Extended Bose–Hubbard model on the square brush at filling 1/2

Each site of the infinite square brush (a square lattice of A sites, each with one B site hanging from it) holds any number of bosons, n = b†b. An A site (1/2 of all) has 4 square bonds and 1 pendant bond, and a B site has 1 pendant bond.
H = −Σ_square K_ij − ¼ Σ_pendant K_ij + (1/3) Σ_square n_i n_j + (1/12) Σ_pendant n_i n_j + Σ u_i, with K_ij = b_i†b_j + h.c. and u = n(n − 1).
Bound e, the lowest energy per site at mean density ⟨n⟩ = 1/2.

Bounds and percentage ranges are rounded outwards (lower ends down, upper ends up). Gaps and other percentages come from the printed numbers.

Anderson's bound writes H as a sum of overlapping cluster Hamiltonians h, each at least its lowest level. A chemical potential handles the density: replacing u by v = u + n shifts e by 0.5. Each h conserves N = Σ n, so small N can be diagonalized (levels at or near the minimum are rounded down, to certified floors). For the tail of large N, h is bounded by a sum of one-site floors, since ±K_ij ≤ n_i + n_j, and n_i n_j ≥ 0.
A square bond has h = −K₁₂ + (1/3)n₁n₂ + (4/17)(v₁ + v₂). On |1, 1⟩, |2, 0⟩ (symmetrized) it is [41/51, −2; −2, 16/17]. For N = 0…6 the lowest levels are 0, −0.765, −1.1287, −1.092, −0.654, 0.185, 1.426. For whole n the floor is (4/17)n² − n ≥ 0.65n − 241/85 on each end, so h ≥ 0.65N − 482/85, which is at least −1.1206 from N = 7 on.
A pendant bond, from A to B, has h = −¼K₁₂ + (1/12)n₁n₂ + (1/17)v₁ + v₂. On |0, 2⟩, |1, 1⟩, |2, 0⟩ it is [4, −¼√2, 0; −¼√2, 233/204, −¼√2; 0, −¼√2, 4/17]. For N = 0…4 the lowest levels are 0, −0.0035, 0.11, 0.341, 0.689. For whole n the floor is (1/17)n² − 0.25n ≥ 0.3n − 87/68 on A and n² − 0.25n ≥ 0.3n on B, so h ≥ 0.3N − 87/68, which is at least 0.2205 from N = 5 on.
So e ≥ −0.5 − 1.1287 + 1/2 × (−0.0035) ≥ −1.631.

For the star of bonds around an A site, let h be 0.66u + 0.54n at the centre, plus the mean of 0.34u + 0.9n − 2K + (2/3)n n_centre over its 4 square neighbours, plus u + 1.44n − 0.25K + (1/12)n n_centre for its pendant neighbour. For N = 0…8 the lowest levels are 0, −0.643, −1.022, −1.239, −1.3371, −1.3379, −1.255, −1.097, −0.87, and none is below −0.578 from there to N = 20. For whole n the floor is 0.66n² − 2.37n ≥ 0.4n − 2.9 on the centre, 0.085n² − 0.36n ≥ 0.4n − 1.68 on each of 4 tips and n² + 0.19n ≥ 0.4n on one tip, so h ≥ 0.4N − 9.62, which is at least −1.22 from N = 21 on. The stars add up to H with u replaced by u + 1.44n, so e ≥ −0.72 + 1/2 × (−1.3379) ≥ −1.389.

Trial states bound e from above. The best Gutzwiller product of one-site states that was found has probabilities P(0), P(1), … ≈ 0.322, 0.443, 0.193, 0.038, 0.004, <0.001, … with |⟨b⟩| = 0.97 on A, and 0.962, 0.038, <0.001, … with |⟨b⟩| = 0.19 on B. From its unrounded amplitudes, on-site energy 0.336, neighbours' interaction 0.31 and hopping −1.918 give e ≤ −1.272. Products of clusters of 2 and 1 sites, holding 1/4 of the square bonds, give −1.280. Those of 4 and 1 sites, holding 1/2 of the square bonds, give −1.288.

In the table, a cluster's bonds first have equal weights within a class, each with its share of its ends. Then each u, n, K_ij and n_i n_j gets its own weight. The chemical potential is optimized for every entry. Sectors up to the listed N (lower for a row's smaller clusters) are certified one by one, on symmetric states, which hold the lowest level by Perron–Frobenius. An asterisk means that the tail's floor is reached, so a higher N could do better. Gaps from the reweighted bounds to −1.288 are relative to T = 1.92, the size of the hopping energy in the cluster product.
clusters | sites | N ≤ | states in the largest sector | e ≥ (equal) | e ≥ (reweighted) | gap | seconds
bonds | 2, 2 | 24 | 25 | −1.630 | −1.601* | 16% | 0.1
4-rings + pendant bonds | 4, 2 | 30 | 752 | −1.461 | −1.436* | 7.7% | 1
stars | 6 | 21 | 4801 | −1.393 | −1.389 | 5.3% | 1
two 4-rings on one bond + pendant bonds | 6, 2 | 26 | 42784 | −1.419 | −1.388* | 5.2% | 20

For the two 4-rings on one bond + pendant bonds, leaving the weights of n, of u or of the bonds unoptimized gives −1.397, −1.404 or −1.395. With all weights free, also making equivalent sites agree on every P(n) up to n = 4 gives −1.381. Thus −1.381 ≤ e ≤ −1.288, and the Gutzwiller bound is too high by 0.83% to 5.7% of T.

With the hopping scaled by s, using reweighted stars:
s | e ≥ | Gutzwiller e ≤ | its largest |⟨b⟩|
1/4 | −0.157 | −0.112 | 0.62
1/2 | −0.477 | −0.398 | 0.81
3/4 | −0.907 | −0.805 | 0.93
5/4 | −1.883 | −1.757 | 0.98
3/2 | −2.379 | −2.249 | 0.99
2 | −3.376 | −3.239 | 0.99
As e is concave in s, the true hopping energy at s = 1 is at least (−3.376 + 1.288)/1 = −2.088 and at most (−1.288 + 0.477)/0.5 = −1.622.